Finite-size gap criteria for a 4-state chain with a matrix-product ground state

On an infinite chain with the states |0⟩, |1⟩, |2⟩, |3⟩, Ω has amplitudes ⋯A(s₁)A(s₂)⋯, where
A(0) = [[2,−1], [2,−1]]
A(1) = [[1,−1], [1,2]]
A(2) = [[1,0], [1,1]]
A(3) = [[1,−1], [0,2]]
In H = Σhᵢ, each h projects 2 adjacent sites on the kernel of their density matrix in Ω. Bound the bulk gap Δ.

All bounds are rounded outwards (lower ones down, upper ones up). The percentage width comes from the printed bounds, as does the percentage after “at least”, which is rounded down.

The entries of A(s₁)A(s₂) give the 2-site states that occur in Ω:
(1,1): 2|00⟩ + |01⟩ + |02⟩ + 2|03⟩ + |13⟩ + 2|20⟩ + |21⟩ + |22⟩ + |23⟩ + |33⟩
(1,2): −|00⟩ − 4|01⟩ − |02⟩ − 4|03⟩ − 3|11⟩ − |12⟩ − 3|13⟩ − |20⟩ − |21⟩ − |23⟩ − 3|31⟩ − |32⟩ − 3|33⟩
(2,1): 2|00⟩ + |01⟩ + |02⟩ + 2|03⟩ + 6|10⟩ + 3|11⟩ + 3|12⟩ + |13⟩ + 4|20⟩ + 2|21⟩ + 2|22⟩ + |23⟩ + 4|30⟩ + 2|31⟩ + 2|32⟩
(2,2): −|00⟩ − 4|01⟩ − |02⟩ − 4|03⟩ − 3|10⟩ + 3|11⟩ + 2|12⟩ + 3|13⟩ − 2|20⟩ + |21⟩ + |22⟩ + |23⟩ − 2|30⟩ + 4|31⟩ + 2|32⟩ + 4|33⟩
They span 4 of 16 dimensions. Products of length 1 span all 2×2 matrices and 2 sites have exactly 4 zero-energy states. So on any longer stretch those differ only by their end indices, and Ω is the infinite chain's only one. The range of h is the orthogonal complement, spanned by these vectors:
|00⟩ + |01⟩ − |02⟩ − |03⟩
|00⟩ + |10⟩ − |20⟩ − |30⟩
|12⟩ + |13⟩ − |21⟩ − |31⟩
|12⟩ − |21⟩ + |23⟩ − |32⟩
|12⟩ + |20⟩ − |21⟩ − |23⟩ − |30⟩
|00⟩ − |10⟩ + |12⟩ − |21⟩ − |23⟩ + |30⟩
|00⟩ + |11⟩ + |12⟩ − |20⟩ − |31⟩ − |32⟩
|00⟩ + |12⟩ + |13⟩ − |20⟩ − |32⟩ − |33⟩
|02⟩ + |11⟩ − |21⟩ + |22⟩ − |30⟩ − |33⟩
|01⟩ + |02⟩ − |03⟩ − |11⟩ + |22⟩ − |23⟩ + |31⟩
|00⟩ + |01⟩ + |02⟩ − |03⟩ − |13⟩ − |20⟩ + |23⟩ + |32⟩
2|02⟩ − |03⟩ + |13⟩ + |20⟩ − |21⟩ − |22⟩ − |23⟩

H² is H plus anticommutators, and only those of overlapping terms can be negative. Projectors obey {h₁,h₂} ≥ −c(h₁ + h₂), where c² is the largest eigenvalue x < 1 of h₁h₂. Its distinct blocks with such an x above 0:
On the 64 states connected to |000⟩ h₁ and h₂ have ranks 48 and 48; x = 0.802
So c ≤ 0.896: H² ≥ (1 − 2c)H has coefficient −0.792 and fails.

Finite-size criteria. Let εₘ be the least nonzero level of m consecutive terms. Here ε₄ ≥ 0.0526, so for weights wⱼ the translates of (Σwⱼhⱼ)² sum to at least ε₄(Σwⱼ)²H/4, by Cauchy–Schwarz. That sum counts the products of terms n apart with weight qₙ = Σwⱼwⱼ₊ₙ. Compared with q₁H², it lacks only products of commuting terms, which are ≥ 0, and h² = h bounds its excess.
Knabe's flat weights: w = (1, 1, 1, 1), q = (4, 3, 2, 1), so 3H² + H ≥ (4²/4)·0.0526H, which is empty unless ε₄ > 1/4.
Gosset and Mozgunov's j(m + 1 − j): w = (2, 3, 3, 2), q = (26, 21, 12, 4), so 21H² + 5H ≥ (10²/4)·0.0526H, which is empty unless ε₄ > 1/5.

The transfer map E(X) = ΣA(s)XA(s)ᵀ is [[7,−4,−4,3], [6,3,−3,−3], [6,−3,3,−3], [6,1,1,10]] on X₁₁,X₁₂,X₂₁,X₂₂. From (x − 6)(x − 13)(x² − 4x + 54) = 0 its top eigenvalue is λ = 13, with left eigenvector L = [[5,−1], [−1,7]] and right R = diag(1, 2). The next in modulus is 7.35e^(±0.41πi), so the correlation length is 1.75.

One site has density matrix [[60,4,8,−8], [4,84,40,78], [8,40,24,34], [−8,78,34,79]]/247. A single mode Σₓe^(ikx)(Oₓ − ⟨O⟩)Ω is orthogonal to Ω, so Δ is at most its energy f/S, where f and S are the Fourier sums over all x of ⟨O₀†HOₓ⟩ and of the connected Cₓ = ⟨O₀†Oₓ⟩. Cₓ and S come from unrounded values. The 9 best distinct bounds from the |s⟩⟨t|, with k the best multiple of π/2 or π/3 for each O:
O | ⟨O⟩ | C₀, C₁, C₂ | f | k | S | Δ ≤
|0⟩⟨0| | 60/247 | 0.184, −0.0403, −0.0389 | 0.0748 − 0.0233 cos k | π/2 | 0.293 | 0.256
|0⟩⟨1| | 4/247 | 0.340, 0.0558, 0.0208 | 0.269 + 0.0490 cos k | 0 | 0.492 | 0.647
|0⟩⟨2| | 8/247 | 0.0961, 0.0189, 0.00355 | 0.07558 + 0.01427 cos k | 0 | 0.1388 | 0.648
|0⟩⟨3| | −8/247 | 0.319, 0.0438, 0.0269 | 0.2202 + 0.04049 cos k | 0 | 0.4677 | 0.558
|1⟩⟨0| | 4/247 | 0.243, 0.0558, 0.0208 | 0.2593 − 0.01969 cos k | 0 | 0.3950 | 0.607
|1⟩⟨1| | 84/247 | 0.224, −0.0176, −0.0114 | 0.328 − 0.0304 cos k | π/2 | 0.259 | 1.27
|1⟩⟨2| | 40/247 | 0.0709, −23/61009, −0.00414 | 0.09199 − 0.008545 cos k | π/2 | 0.08072 | 1.14
|2⟩⟨0| | 8/247 | 0.242, 0.0189, 0.00355 | 0.3437 − 0.03339 cos k | 0 | 0.2845 | 1.10
|3⟩⟨0| | −8/247 | 0.242, 0.0438, 0.0269 | 0.2632 − 0.004989 cos k | 0 | 0.3907 | 0.661
Optimizing a plane wave of one tensor B that replaces the A's on 1, 2, 3, 4 sites (12, 48, 192, 768 parameters, 4 s) gives Δ ≤ 0.0418, 0.0396, 0.0391, 0.0390 at k = 19π/48, 19π/48, 19π/48, 3π/8.

The lower bounds from each length follow, but no length makes a finite-size criterion positive. A semidefinite program also finds a γ for which H² − γH splits into positive m-term pieces and positive distant products, so Δ ≥ γ.
m | largest matrix | εₘ ≥ | unknowns in the program | γ | seconds
2 | 64 | 0.1045 | 78 | fails (≈ −0.016) | 0.05
3 | 256 | 0.0658 | 1830 | 0.0268 | 5
4 | 1024 | 0.0526 | – | not run | 1

So 0.0268 ≤ Δ ≤ 0.0390, a width of 31% of the upper bound. The level ε₄ exceeds Δ by at least 34%.

Multiplying A(0) by t and rebuilding h gives these brackets, from γ on 3 terms and B on 3 sites:
t | correlation length | Δ
1/3 | 3.01 | 0 to 0.0200
1/2 | 2.33 | 0.00124 to 0.0261
1 | 1.75 | 0.0268 to 0.0391
2 | 1.53 | 0.0309 to 0.0331
3 | 1.36 | 0.0252 to 0.0260